Certified correlations of the spin-(3/2, ½) XXZ chain

Each cell n ∈ ℤ has spins aₙ and bₙ of lengths 3/2 and ½ (ħ = 1), and

H = Σₙ [aˣₙbˣₙ + aʸₙbʸₙ + bˣₙaˣₙ₊₁ + bʸₙaʸₙ₊₁ + 0.5 (aᶻₙbᶻₙ + bᶻₙaᶻₙ₊₁)].

Bound the mean of O = aˣₙbˣₙ + aʸₙbʸₙ, averaged over n, in every ground state, and then other correlations.

Bounds, including those on probabilities, are rounded outwards (lower ones down, upper ones up). Widths and probabilities come from the printed bounds.

The spectrum of O runs from −1 to 1. A matrix-product state of bond dimension χ = 48 has energy at most U = −1.797 per cell. A ground state of H is a trial state for H + tΣₙO, so if that operator's energy is at least L(t), then t⟨O⟩ ≥ L(t) − U.

For t = 2, that operator is the sum of the translates of

K = 3 (aˣ₁bˣ₁ + aʸ₁bʸ₁) + bˣ₁aˣ₂ + bʸ₁aʸ₂ + 0.5 aᶻ₁bᶻ₁ + 0.5 bᶻ₁aᶻ₂.

The sectors of K begin at −3.6812 for total Sᶻ = ±½, −3.494 for ±3/2, −2.934 for ±5/2 and 0.75 for ±7/2. The lowest is a root of 16λ⁴ + 8λ³ − 279λ² − 70λ + 984. So ⟨O⟩ ≥ (−3.682 + 1.797)/2 ≥ −0.943.

For t = −0.5, take

K = 0.5 (aˣ₁bˣ₁ + aʸ₁bʸ₁) + bˣ₁aˣ₂ + bʸ₁aʸ₂ + 0.5 aᶻ₁bᶻ₁ + 0.5 bᶻ₁aᶻ₂.

The sectors of K begin at −1.445 for total Sᶻ = ±½, −1.398 for ±3/2, −1.277 for ±5/2 and 0.75 for ±7/2. The lowest is a root of 64λ⁴ + 32λ³ − 136λ² − 35λ + 51. So ⟨O⟩ ≤ (−1.445 + 1.797)/(−0.5) ≤ −0.704.

Averaged over translations, any state's density matrix on the consecutive sites a₁, b₁, a₂, b₂, a₃, b₃ (written a₁…b₃) has equal marginals on its first and last four spins. Minimizing the energy over all such matrices, at round values of t picked with hindsight from the optimization below, gives:

t | L(t) | ⟨O⟩
−1 | −1.165 | ≤ −0.632
−0.5 | −1.421 | ≤ −0.752
−0.2 | −1.6579 | ≤ −0.695
0.5 | −2.256 | ≥ −0.918
1 | −2.703 | ≥ −0.906
2 | −3.619 | ≥ −0.911

With t optimized for each side, and shown rounded, the interval closes as follows. Each row rests on separate certificates, which are not printed. Widths are fractions of the operator's spectral range.

best cluster tried of each length, by L(0) | L(0) | best t (lower, upper) | ⟨O⟩ | width | time
a₁b₁a₂ | −1.862 | 2.46, −0.71 | −0.942 to −0.721 | 11% | 0.09 s
a₁…b₂ | −1.862 | 2.46, −0.71 | −0.942 to −0.721 | 11% | 0.1 s
a₁…a₃ | −1.827 | 1.1, −0.53 | −0.906 to −0.750 | 7.8% | 0.5 s
a₁…b₃ | −1.824 | 1.07, −0.519 | −0.906 to −0.752 | 7.7% | 2 s

Without any U, a₁…b₃ allows −1 to 1; with U = −1.49999 (χ = 1), −0.983 to −0.379; with U = −1.784 (χ = 2), −0.916 to −0.729.

The same method bounds other means. The last two columns, from the density matrix that gives L(0) and from the trial state, are uncertified.

operator | spectral range | proved on a₁…b₃ | width | at L(0) | trial state
aˣₙbˣₙ + aʸₙbʸₙ | 2 | −0.906 to −0.752 | 7.7% | −0.842 | −0.824
aᶻₙbᶻₙ | 1.5 | −0.202 to −0.074 | 8.5% | −0.139 | −0.148
(aᶻₙ)² | 2 | 0.458 to 0.834 | 19% | 0.628 | 0.684
aᶻₙaᶻₙ₊₁ | 4.5 | −0.292 to −0.009 | 6.3% | −0.179 | −0.084
aˣₙaˣₙ₊₁ + aʸₙaʸₙ₊₁ | 5.606 | 2.082 to 2.437 | 6.3% | 2.335 | 2.179
bᶻₙbᶻₙ₊₁ | 0.5 | −0.022 to 0.045 | 13% | 0.010 | 0.010
bˣₙbˣₙ₊₁ + bʸₙbʸₙ₊₁ | 1 | 0.164 to 0.251 | 8.7% | 0.211 | 0.200
aᶻₙbᶻₙ₊₁ | 1.5 | −0.054 to 0.077 | 8.7% | 0.009 | 0.002
aˣₙbˣₙ₊₁ + aʸₙbʸₙ₊₁ | 2 | −0.764 to −0.531 | 12% | −0.669 | −0.597

These averages over n have consequences. The spins aₙ and bₙ are entangled for at least some n, as −0.752 < −0.75, the limit for separable states. The spin aₙ has z component ±3/2 with mean probability 10.4 to 29.2%. The signs of ⟨bᶻₙbᶻₙ₊₁⟩ and ⟨aᶻₙbᶻₙ₊₁⟩ stay open.